A three-state model of the Cl1–C2 spin correlation in ClCHCHCHCH₂, bounded by hand

C₄H₅Cl is the planar all-trans zigzag Cl–CH–CH–CH–CH₂, numbered 1 to 5 in that order. Its chain bonds lie in the yz plane at ±30° to +y, with the even atoms towards +z, and all its angles are 120°. It has Cl1–C2 = 1.74, C2–C3 = 1.35, C3–C4 = 1.46, C4–C5 = 1.35 and C–H = 1.09 Å. Take the Coulomb Hamiltonian Ĥ of 6 π electrons (40 more are frozen) in 5 orbitals: π₁² π₂² π₃² of Hartree–Fock (RHF) in cc-pVDZ, and the 2 virtual π combinations closest to the STO-3G space. A is the Cl1–C2 spin correlation, the scalar product of the π spins on the two atoms. Atomic orbitals are the valence STO-3G functions, projected on the active orbitals and Löwdin-orthogonalized.

Keep only the RHF determinant Φ and the normalized parts π₃² → π₄² of ĤΦ and π₃ → π₄ of AΦ. In that order, rounding defines a finite model. With rows separated by semicolons, the energy above Φ's, in 0.01 Eh, is
H = [0, 8, 0; 8, 58, −1; 0, −1, 36],
and A = −0.01504 + 0.001B, with
B = [0, −21, 29; −21, −52, 61; 29, 61, −51].
Enclose ⟨B⟩ in the lowest eigenvector ψ of H, whose eigenvalue is E₀. Bounds are rounded outwards.

The bounds on s² and 2sΔ, and the second proof's energy U, are rounded up before they are used. Widths and the percentage come from the printed numbers.

Without its first row and column, H has Gershgorin discs that start at 58 − 1 = 57 and 36 − 1 = 35. By interlacing, its second eigenvalue is at least β = 35. The discs of B give −141 ≤ B ≤ 50. A trial vector with mean energy U and variance σ² is within an angle of ψ whose sine s obeys s² ≤ σ²/(σ² + (β − U)²). If B has mean b and variance Δ² in it, splitting ψ along and across it gives b − 2sΔ − s²(b + 141) ≤ ⟨B⟩ ≤ b + 2sΔ + s²(50 − b).

Φ itself has U = b = 0, σ² = 8² = 64 and Δ² = 21² + 29² = 1282. So s² ≤ 64/(64 + 35²) ≈ 0.0497, 2sΔ ≤ 16.0, and ⟨B⟩ lies in [−24, 19].

First-order perturbation theory gives (1, −8/58, 0/36), and 20 times that rounds to v = (20, −3, 0). Then v·v = 409, Hv = (−24, −14, 3) and Bv = (63, −264, 397), so U = −438/409 ≈ −1.070905, σ² = 781/409 − U² ≈ 0.76270, b = 2052/409 ≈ 5.017 and Δ² = 231274/409 − b² ≈ 540.3. So s² ≤ 0.76270/(0.76270 + 36.071²) ≈ 0.000586, 2sΔ ≤ 1.13, and ⟨B⟩ lies in [3.8, 6.2].

Correcting each entry but the first by its residual over H_ii − U gives (20, −3 + 17.2/59.1, −3/37.1), and 5 times that rounds to v = (100, −14, 0). Then v·v = 10196, Hv = (−112, −12, 14) and Bv = (294, −1372, 2046), so U = −11032/10196 ≈ −1.0819929, σ² = 12884/10196 − U² ≈ 0.092924, b = 48608/10196 ≈ 4.767 and Δ² = 6154936/10196 − b² ≈ 580.9. So s² ≤ 0.092924/(0.092924 + 36.082²) ≈ 7.14×10⁻⁵, 2sΔ ≤ 0.408, and ⟨B⟩ lies in [4.34, 5.18].

Correcting each entry but the first by its residual over H_ii − U gives (100, −14 + 27.1/59.1, −14/37.1), and 5 times that rounds to v = (500, −68, −2). Then v·v = 254628, Hv = (−544, 58, −4) and Bv = (1370, −7086, 10454), so U = −275936/254628 ≈ −1.08368286, σ² = 299316/254628 − U² ≈ 0.0011345, b = 1145940/254628 ≈ 4.500 and Δ² = 161374412/254628 − b² ≈ 613.5. So s² ≤ 0.0011345/(0.0011345 + 36.084²) ≈ 8.72×10⁻⁷, 2sΔ ≤ 0.0463, and ⟨B⟩ lies in [4.454, 4.547].

A second proof needs no gap. If H + λB − L is positive, its mean in ψ gives λ⟨B⟩ ≥ L − E₀ ≥ L − U, with U = −1.08368 from the last v. Each L is just under the lowest eigenvalue of H + λB, found numerically, at the best of 12 round λ of each sign. For λ = 0.002 and L = −1.07477 that matrix is [1.07477, 7.958, 0.058; 7.958, 58.97077, −0.878; 0.058, −0.878, 36.97277]. Eliminating from the last row up, exactly but shown rounded, leaves [1.074679, 7.959377; 7.959377, 58.94992], and finally 1.074679 − 7.959377²/58.94992 ≈ 9×10⁻⁶. All pivots are positive, so ⟨B⟩ ≥ (−1.07477 + 1.08368)/0.002 = 4.455.

For λ = −0.002 and L = −1.09277 that matrix is [1.09277, 8.042, −0.058; 8.042, 59.19677, −1.122; −0.058, −1.122, 37.19477]. Eliminating from the last row up, exactly but shown rounded, leaves [1.09268, 8.04025; 8.04025, 59.162924], and finally 1.09268 − 8.04025²/59.162924 ≈ 8×10⁻⁶. All pivots are positive, so ⟨B⟩ ≤ (−1.09277 + 1.08368)/(−0.002) = 4.545.

The two intervals are about equally wide. Together they put ⟨B⟩ in [4.455, 4.545], and this model's ⟨A⟩ in [−0.010585, −0.010495]. Diagonalization (uncertified) gives E₀ = −1.08370, a second eigenvalue of 36.0 against β = 35, and ⟨B⟩ = 4.500, of whose size the width is 2.0%. With all ¹A′ states of these orbitals, ⟨A⟩ would be −0.0103; the bounds cover neither the truncation nor the rounding.